Ten quantum particles joined as a tree with five leaves: bounds from springs

Ten distinguishable particles of mass 1 move in the three-dimensional continuum at zero total momentum. They are bonded along 1–2, 1–3, 2–7, 3–4, 3–5, 3–6, 7–8, 7–10, 8–9, and H = Σpᵢ²/2mᵢ + Σ_bonds v(r), with ħ = 1. Bound the ground-state energy E for v = −1/r and v = r⁶.

Bounds are rounded outwards (lower ones down, upper ones up), and the constants in their formulas in the safe direction. Percentages come from the printed numbers.

If the kinetic energy is at least Σap², with each p conjugate to its bond, then E is at least the sum of the lowest levels e(a) of ap² + v. The naive split divides each particle's 1/2m equally among its bonds. Any springs kr²/2 on the bonds give a split that wastes nothing: if their ground state has ⟨r²⟩ = (3/2)D on a bond, then a = kD²/2 and p = Σₗ⟨rₗ·r⟩pₗ/⟨r²⟩ (optimized Hall–Post). In the tables D, a and e are rounded down in turn, and sums count each bond of a row. For k = 1 the normal modes' z = ω² solve (z − 1)³(z⁶ − 15z⁵ + 84z⁴ − 216z³ + 250z² − 104z + 10) = 0, and are 0.135, 0.572, 1, 1, 1, 2.14, 2.75, 4.30, 5.10, so Σω = ΣD ≈ 11.58.
bonds | naive a | D | a
1–2 | 1/4 + 1/4 = 1/2 | 1.26725 | 0.80296
1–3 | 1/4 + 1/8 = 3/8 | 1.21591 | 0.73921
2–7 | 1/4 + 1/6 = 5/12 | 1.24053 | 0.76945
3–4, 3–5, 3–6 | 1/8 + 1/2 = 5/8 | 1.30545 | 0.85209
7–8 | 1/6 + 1/4 = 5/12 | 1.25739 | 0.79051
7–10 | 1/6 + 1/2 = 2/3 | 1.32533 | 0.87824
8–9 | 1/4 + 1/2 = 3/4 | 1.35541 | 0.91856

For v = −1/r, scaling gives e(a) = −0.25/a. The best springs obey k ∝ 1/D^(3/2), solved by iteration (0.1 s) and rounded.
bond | naive e | e at k = 1 | tuned k | D | a | e
1–2 | −0.5000 | −0.3114 | 0.89 | 1.3376 | 0.7961 | −0.3141
1–3 | −0.6667 | −0.3382 | 1 | 1.2367 | 0.7647 | −0.3270
2–7 | −0.6000 | −0.3250 | 0.93 | 1.2971 | 0.7823 | −0.3196
3–4 (×3) | −0.4000 | −0.2934 | 0.74 | 1.5107 | 0.8444 | −0.2961
7–8 | −0.6000 | −0.3163 | 0.86 | 1.3691 | 0.8060 | −0.3102
7–10 | −0.3750 | −0.2847 | 0.69 | 1.5817 | 0.8631 | −0.2897
8–9 | −0.3334 | −0.2722 | 0.61 | 1.7193 | 0.9015 | −0.2774
Summing over bonds gives E ≥ −4.2751 (naive), −2.7280 (k = 1) and −2.7263 (tuned k). Parabolas α + 0.0246 kr²/2 that touch v lie above it, so envelope theory gives Σα + (3/2)Σω ≤ −3.6358 + 15.4579 × √0.0246, and E ≤ −1.2113. A Gaussian with variances sD has ⟨H⟩ ≤ 3.8645/s − 5.9801/√s, so E ≤ −2.3134 at s = 1.67. Write it as exp(−ρ²/4s). Any function of this hyperradius ρ sees at most −0.57252∇² − 30.200/ρ in 27 dimensions, the operator that reproduces those terms, so E ≤ −2.3565. On a tree, a product of two-body ground states has no cross terms, so E ≤ 9 e(1) ≤ −2.2500.
Thus −2.7263 ≤ E ≤ −2.3565. Relative to the best upper bound, the three splits fall short by 81%, 16% and 16%, and the envelope misses by 49%. Tuning the springs closes under 1% of the gap left at k = 1.

For v = r⁶, scaling gives e(a) ≥ 4.33859 a^(3/4). The best springs obey k ∝ D², solved by iteration (0.1 s) and rounded.
bond | naive e | e at k = 1 | tuned k | D | a | e
1–2 | 2.579 | 3.6801 | 0.94 | 1.31069 | 0.80741 | 3.6954
1–3 | 2.079 | 3.4587 | 0.89 | 1.28202 | 0.73139 | 3.4313
2–7 | 2.250 | 3.5643 | 0.91 | 1.29702 | 0.76542 | 3.5503
3–4 (×3) | 3.049 | 3.8478 | 0.96 | 1.33371 | 0.85381 | 3.8536
7–8 | 2.250 | 3.6373 | 0.92 | 1.30711 | 0.78592 | 3.6214
7–10 | 3.200 | 3.9360 | 0.98 | 1.34170 | 0.88207 | 3.9488
8–9 | 3.496 | 4.0707 | 1 | 1.35819 | 0.92234 | 4.0833
Summing over bonds gives E ≥ 25.001 (naive), 33.8905 (k = 1) and 33.8913 (tuned k). Parabolas α + 4.99 kr²/2 that touch v lie below it, so envelope theory gives Σα + (3/2)Σω ≥ −12.581 + 16.905 × √4.99, and E ≥ 25.181. A Gaussian with variances sD has ⟨H⟩ ≤ 4.2263/s + 2185.3 s³, so E ≤ 35.365 at s = 0.159. Functions of its hyperradius see at most −0.62612∇² + 0.090031 ρ⁶ in 27 dimensions, so E ≤ 35.065. On a tree, a product of two-body ground states has no cross terms, so E ≤ 9 e(1) ≤ 39.048, as e(1) ≤ 4.3386.
Thus 33.8913 ≤ E ≤ 35.065. Relative to the best upper bound, the three splits fall short by 29%, 3.3% and 3.3%, and the envelope misses by 28%. Tuning the springs closes under 1% of the gap left at k = 1.